One electron in CH₃⁸⁺, with neighbouring nuclei 0.8 bohr apart

Nuclei of charges 6, 1, 1 and 1 are fixed with the last three 0.8 bohr from the first, in a plane at 120°. In atomic units and in the continuum, an electron has h = −∇²/2 − Σ Zₖ/rₖ. Bound its lowest level E.

Final and intermediate bounds are rounded outwards (lower ones down, upper ones up), with their coefficients rounded in the safe direction and distances between nuclei down. Gaps come from the printed bounds.

1. The united atom. With kinetic shares 2/3, 1/9, 1/9, 1/9, h is an average of atoms of charge 9, so E ≥ −9²/2 = −40.5.

2. One function on each nucleus. With K = (κ² − ∇²)/2, each 1/rₖ is K/κ on e^(−κrₖ) and at most K/(2κ) on its K-orthogonal complement (Coulomb Sturmians). In K's inner product their normalized overlap is S = (1 + κd)e^(−κd) at distance d. So h's nth level is at least −κ²/2 if Σ Zₖ + λₙ ≤ 2κ, where λₙ is the nth largest eigenvalue of SₖₗZₗ.
At κ = 7.51, S is at most 0.0173 (d = 0.8) and 0.0004 (d = 0.8√3), and λ₁ is at most the largest row sum with the weights 1, 0.021, 0.021, 0.021:
nucleus 1: 6 + 0.063·0.0173 ≤ 6.002
nuclei 2, 3 and 4: 1 + (6·0.0173 + 0.042·0.0004)/0.021 ≤ 5.944
As 9 + 6.002 ≤ 2·7.51, E ≥ −7.51²/2 ≥ −28.21.

3. A ball around each nucleus. For any vector field F, −∇² ≥ div F − F². Take F outward, of size Z(1 − x²) with x = r/a, in disjoint balls of radius a, and zero outside. In a ball that leaves the potential −W, with W ≤ Z²(1 − x²)²/2 + 2Zx/a + Σ Zₖ/(dₖ − ax), summed over the other nuclei at distances dₖ. That sum is convex, so it lies below its chord. The resulting quartic is convex for x ≥ 0.6, and below that x² − x⁴/2 ≥ 0.82x². Outside the balls the attraction is harmonic, so it peaks on a surface, where it's below W. Hence E ≥ −max W.
Nucleus 1, a = 0.52: the chord runs from 3/0.8 = 3.75 to 3/0.28 ≤ 10.72, so
W ≤ 21.75 + 30.05x − 36x² + 18x⁴ ≤ max(21.75 + 30.05²/(4·29.52), 33.8) = 33.8.
Nuclei 2, 3 and 4, a = 0.28: the chord runs from 6/0.8 + 2/1.385 ≤ 8.945 to 6/0.52 + 2/1.105 ≤ 13.35, so
W ≤ 9.445 + 11.55x − x² + x⁴/2 ≤ max(9.445 + 0.6·11.55 − 0.36·0.82, 20.495) ≤ 20.50.
So E ≥ −33.8.

4. A trial state. Put e^(−s) at nucleus 1, with s = 6r. Its kinetic energy is (1/2)·6², and its potential is 6·v(s), with v = 1/s − (1/s + 1)e^(−2s).
Charge 6 at the centre: v = 1.
Charge 3 at distance 0.8: s = 4.8 and v ≥ 0.20825.
So E ≤ (1/2)·6² − 6·(6 + 3·0.20825) ≤ −21.74.

Result: −28.21 ≤ E ≤ −21.74. Relative to the trial state's total binding, 21.74, the gaps are 86.3% (united atom), 29.8% (Sturmians) and 55.5% (balls). The nuclei repel by 18/0.8 + 3/(0.8√3) ≥ 24.66, so the total is at least −3.55, above the −18 of separated nuclei.

Second case. Nuclei of charges 6, 1, 1 and 1 are fixed with the last three 1.2 bohr from the first, in a plane at 120°.

1. The united atom. As in the last case.

2. A ball around each nucleus.
Nucleus 1, a = 0.78: the chord runs from 3/1.2 = 2.5 to 3/0.42 ≤ 7.143, so
W ≤ 20.5 + 20.03x − 36x² + 18x⁴ ≤ max(20.5 + 20.03²/(4·29.52), 22.53) ≤ 23.90.
Nuclei 2, 3 and 4, a = 0.42: the chord runs from 6/1.2 + 2/2.078 ≤ 5.963 to 6/0.78 + 2/1.658 ≤ 8.899, so
W ≤ 6.463 + 7.698x − x² + x⁴/2 ≤ max(6.463 + 0.6·7.698 − 0.36·0.82, 13.661) ≤ 13.67.
So E ≥ −23.9.

3. A trial state. Put e^(−s) at nucleus 1, with s = 6r. Its kinetic energy is (1/2)·6², and its potential is 6·v(s), with v = 1/s − (1/s + 1)e^(−2s).
Charge 6 at the centre: v = 1.
Charge 3 at distance 1.2: s = 7.2 and v ≥ 0.13888.
So E ≤ (1/2)·6² − 6·(6 + 3·0.13888) ≤ −20.49.

Result: −23.9 ≤ E ≤ −20.49. Relative to the trial state's total binding, 20.49, the gaps are 97.7% (united atom) and 16.6% (balls). The nuclei repel by 18/1.2 + 3/(1.2√3) ≥ 16.44, so the total is at least −7.46, above the −18 of separated nuclei.

Third case. Nuclei of charges 6, 1, 1 and 1 are fixed with the last three 2 bohr from the first, in a plane at 120°.

1. The united atom. As in the last case.

2. A ball around each nucleus.
Nucleus 1, a = 1.3: the chord runs from 3/2 = 1.5 to 3/0.7 ≤ 4.286, so
W ≤ 19.5 + 12.02x − 36x² + 18x⁴ ≤ max(19.5 + 12.02²/(4·29.52), 13.52) ≤ 20.73.
Nuclei 2, 3 and 4, a = 0.7: the chord runs from 6/2 + 2/3.464 ≤ 3.578 to 6/1.3 + 2/2.764 ≤ 5.339, so
W ≤ 4.078 + 4.619x − x² + x⁴/2 ≤ max(4.078 + 0.6·4.619 − 0.36·0.82, 8.197) ≤ 8.20.
So E ≥ −20.73.

3. A trial state. Put e^(−s) at nucleus 1, with s = 6r. Its kinetic energy is (1/2)·6², and its potential is 6·v(s), with v = 1/s − (1/s + 1)e^(−2s).
Charge 6 at the centre: v = 1.
Charge 3 at distance 2: s = 12 and v ≥ 0.083333.
So E ≤ (1/2)·6² − 6·(6 + 3·0.083333) ≤ −19.49.

Result: −20.73 ≤ E ≤ −19.49. Relative to the trial state's total binding, 19.49, the gaps are 108% (united atom) and 6.4% (balls). The nuclei repel by 18/2 + 3/(2√3) ≥ 9.86, so the total is at least −10.87, above the −18 of separated nuclei.